A ground-state mean from energy bounds: an Ising–XXZ model on an open chain of four sites

Each site has a spin ½ with Pauli matrices X, Y, Z, and a string is a product of these. Enclose ⟨O⟩ in any ground state, for
  (a) H = Z₁Z₂ + Z₂Z₃ + Z₃Z₄ + X₃X₄ + Y₃Y₄ + X₁X₂ + Y₁Y₂
    O = −Y₃Y₄ − Y₁Y₂
  (b) H = Z₁Z₂ + Z₂Z₃ + Z₃Z₄ + X₃X₄ + Y₃Y₄ + X₁X₂ + Y₁Y₂
    O = −Z₁Z₂ − Z₂Z₃ − Z₃Z₄
  (c) H = Z₁Z₂ + 2Z₂Z₃ + Z₃Z₄ + 2X₃X₄ + 2Y₃Y₄ + 4X₁X₂ + 4Y₁Y₂
    O = −X₃X₄

Bounds are rounded outwards (lower ones down, upper ones up). Percentages come from the rounded numbers as printed.

(a) For an upper bound, start from the state with X₁X₂ = Z₁Z₂ = X₃X₄ = Z₃Z₄ = −1. With c = cos θ and s = sin θ, U = exp(iθG/2) has U†PU = cP + i·sPG if P anticommutes with G. Apply U for
  G = X₁Y₂Z₃, c₁ = 24/25, s₁ = 7/25
Only products of the fixed strings have nonzero means in the starting state, so ⟨Z₁Z₂⟩ = ⟨Z₃Z₄⟩ = −1, ⟨Z₂Z₃⟩ = −s₁ = −7/25, ⟨X₃X₄⟩ = ⟨Y₃Y₄⟩ = ⟨X₁X₂⟩ = ⟨Y₁Y₂⟩ = −c₁ = −24/25. This gives ⟨H⟩ = −1 − 7/25 − 1 − 24/25 − 24/25 − 24/25 − 24/25 = −6.12.

If K = H + λO has ⟨K⟩ ≥ L in every state, then in a ground state λ⟨O⟩ is at least L minus the trial energy.

For λ = 1/2, K = Z₁Z₂ + Z₂Z₃ + Z₃Z₄ + X₃X₄ + (1/2)Y₃Y₄ + X₁X₂ + (1/2)Y₁Y₂. On any set of mutually anticommuting strings P, Σ⟨P⟩² ≤ 1, because the operator Σ⟨P⟩P has the mean Σ⟨P⟩² and squares to that same number. These inequalities can be added with weights. The weighted sets
  2 × {Z₁Z₂}
  2 × {Z₂Z₃, X₁X₂}
  1 × {Z₂Z₃, Y₁Y₂}
  2 × {Z₂Z₃, X₃X₄}
  2 × {Z₃Z₄}
  1 × {Z₂Z₃, Y₃Y₄}
add up to 2⟨Z₁Z₂⟩² + 6⟨Z₂Z₃⟩² + 2⟨Z₃Z₄⟩² + 2⟨X₃X₄⟩² + ⟨Y₃Y₄⟩² + 2⟨X₁X₂⟩² + ⟨Y₁Y₂⟩² ≤ 10. By Cauchy–Schwarz, with each squared coupling divided by its coefficient in that sum,
  ⟨K⟩² ≤ 10·(1/2 + 1/6 + 1/2 + 1/2 + (1/4)/1 + 1/2 + (1/4)/1) = 80/3,
so ⟨O⟩ ≥ (−√(80/3) + 6.12)/(1/2) ≥ 1.912.

For λ = −1/2, K = Z₁Z₂ + Z₂Z₃ + Z₃Z₄ + X₃X₄ + (3/2)Y₃Y₄ + X₁X₂ + (3/2)Y₁Y₂. The weighted sets
  2 × {Z₁Z₂}
  2 × {Z₂Z₃, X₁X₂}
  3 × {Z₂Z₃, Y₁Y₂}
  2 × {Z₂Z₃, X₃X₄}
  2 × {Z₃Z₄}
  3 × {Z₂Z₃, Y₃Y₄}
add up to 2⟨Z₁Z₂⟩² + 10⟨Z₂Z₃⟩² + 2⟨Z₃Z₄⟩² + 2⟨X₃X₄⟩² + 3⟨Y₃Y₄⟩² + 2⟨X₁X₂⟩² + 3⟨Y₁Y₂⟩² ≤ 14. By Cauchy–Schwarz,
  ⟨K⟩² ≤ 14·(1/2 + 1/10 + 1/2 + 1/2 + (9/4)/3 + 1/2 + (9/4)/3) = 252/5,
so ⟨O⟩ ≤ (√(252/5) − 6.12)/(1/2) ≤ 1.959.

Hence 1.912 ≤ ⟨O⟩ ≤ 1.959, which is 1.2% of [−2, 2]. Numerically (uncertified) ⟨O⟩ ≈ 1.940.

(b) For an upper bound, start from the state with X₁X₂ = Z₁Z₂ = X₃X₄ = Z₃Z₄ = −1. Apply U for
  G = X₁Y₂Z₃, c₁ = 24/25, s₁ = 7/25
Then ⟨Z₁Z₂⟩ = ⟨Z₃Z₄⟩ = −1, ⟨Z₂Z₃⟩ = −s₁ = −7/25, ⟨X₃X₄⟩ = ⟨Y₃Y₄⟩ = ⟨X₁X₂⟩ = ⟨Y₁Y₂⟩ = −c₁ = −24/25. This gives ⟨H⟩ = −1 − 7/25 − 1 − 24/25 − 24/25 − 24/25 − 24/25 = −6.12.

For λ = 1/2, K = (1/2)Z₁Z₂ + (1/2)Z₂Z₃ + (1/2)Z₃Z₄ + X₃X₄ + Y₃Y₄ + X₁X₂ + Y₁Y₂. The weighted sets
  1 × {Z₁Z₂}
  2 × {Z₂Z₃, X₁X₂}
  2 × {Z₂Z₃, Y₁Y₂}
  2 × {Z₂Z₃, X₃X₄}
  1 × {Z₃Z₄}
  2 × {Z₂Z₃, Y₃Y₄}
add up to ⟨Z₁Z₂⟩² + 8⟨Z₂Z₃⟩² + ⟨Z₃Z₄⟩² + 2⟨X₃X₄⟩² + 2⟨Y₃Y₄⟩² + 2⟨X₁X₂⟩² + 2⟨Y₁Y₂⟩² ≤ 10. By Cauchy–Schwarz,
  ⟨K⟩² ≤ 10·((1/4)/1 + (1/4)/8 + (1/4)/1 + 1/2 + 1/2 + 1/2 + 1/2) = 405/16,
so ⟨O⟩ ≥ (−√(405/16) + 6.12)/(1/2) ≥ 2.177.

For λ = −1/2, K = (3/2)Z₁Z₂ + (3/2)Z₂Z₃ + (3/2)Z₃Z₄ + X₃X₄ + Y₃Y₄ + X₁X₂ + Y₁Y₂. The weighted sets
  3 × {Z₁Z₂}
  2 × {Z₂Z₃, X₁X₂}
  2 × {Z₂Z₃, Y₁Y₂}
  2 × {Z₂Z₃, X₃X₄}
  3 × {Z₃Z₄}
  2 × {Z₂Z₃, Y₃Y₄}
add up to 3⟨Z₁Z₂⟩² + 8⟨Z₂Z₃⟩² + 3⟨Z₃Z₄⟩² + 2⟨X₃X₄⟩² + 2⟨Y₃Y₄⟩² + 2⟨X₁X₂⟩² + 2⟨Y₁Y₂⟩² ≤ 14. By Cauchy–Schwarz,
  ⟨K⟩² ≤ 14·((9/4)/3 + (9/4)/8 + (9/4)/3 + 1/2 + 1/2 + 1/2 + 1/2) = 847/16,
so ⟨O⟩ ≤ (√(847/16) − 6.12)/(1/2) ≤ 2.312.

Hence 2.177 ≤ ⟨O⟩ ≤ 2.312, which is 2.3% of [−3, 3]. Numerically ⟨O⟩ ≈ 2.243.

(c) For an upper bound, start from the state with X₁X₂ = Y₁Y₂ = X₃X₄ = Y₃Y₄ = −1. Apply U for
  G = Z₂Y₃X₄, c₁ = 40/41, s₁ = 9/41
Then ⟨Z₁Z₂⟩ = ⟨Z₃Z₄⟩ = −1, ⟨Z₂Z₃⟩ = −s₁ = −9/41, ⟨X₃X₄⟩ = ⟨Y₃Y₄⟩ = ⟨X₁X₂⟩ = ⟨Y₁Y₂⟩ = −c₁ = −40/41. This gives ⟨H⟩ = −1 + 2·(−9/41) − 1 + 2·(−40/41) + 2·(−40/41) + 4·(−40/41) + 4·(−40/41) = −580/41 ≤ −14.1463.

For λ = 2, K = Z₁Z₂ + 2Z₂Z₃ + Z₃Z₄ + 2Y₃Y₄ + 4X₁X₂ + 4Y₁Y₂. The weighted sets
  1 × {Z₁Z₂}
  4 × {Z₂Z₃, X₁X₂}
  4 × {Z₂Z₃, Y₁Y₂}
  1 × {Z₃Z₄}
  2 × {Z₂Z₃, Y₃Y₄}
add up to ⟨Z₁Z₂⟩² + 10⟨Z₂Z₃⟩² + ⟨Z₃Z₄⟩² + 2⟨Y₃Y₄⟩² + 4⟨X₁X₂⟩² + 4⟨Y₁Y₂⟩² ≤ 12. By Cauchy–Schwarz,
  ⟨K⟩² ≤ 12·(1 + 4/10 + 1 + 4/2 + 16/4 + 16/4) = 744/5,
so ⟨O⟩ ≥ (−√(744/5) + 14.1463)/2 ≥ 0.973.

For λ = −4, K = Z₁Z₂ + 2Z₂Z₃ + Z₃Z₄ + 6X₃X₄ + 2Y₃Y₄ + 4X₁X₂ + 4Y₁Y₂. The weighted sets
  1 × {Z₁Z₂}
  4 × {Z₂Z₃, X₁X₂}
  4 × {Z₂Z₃, Y₁Y₂}
  6 × {Z₂Z₃, X₃X₄}
  1 × {Z₃Z₄}
  2 × {Z₂Z₃, Y₃Y₄}
add up to ⟨Z₁Z₂⟩² + 16⟨Z₂Z₃⟩² + ⟨Z₃Z₄⟩² + 6⟨X₃X₄⟩² + 2⟨Y₃Y₄⟩² + 4⟨X₁X₂⟩² + 4⟨Y₁Y₂⟩² ≤ 18. By Cauchy–Schwarz,
  ⟨K⟩² ≤ 18·(1 + 4/16 + 1 + 36/6 + 4/2 + 16/4 + 16/4) = 657/2,
so ⟨O⟩ ≤ (√(657/2) − 14.1463)/4 ≤ 0.995.

Hence 0.973 ≤ ⟨O⟩ ≤ 0.995, which is 1.1% of [−1, 1]. Numerically ⟨O⟩ ≈ 0.986.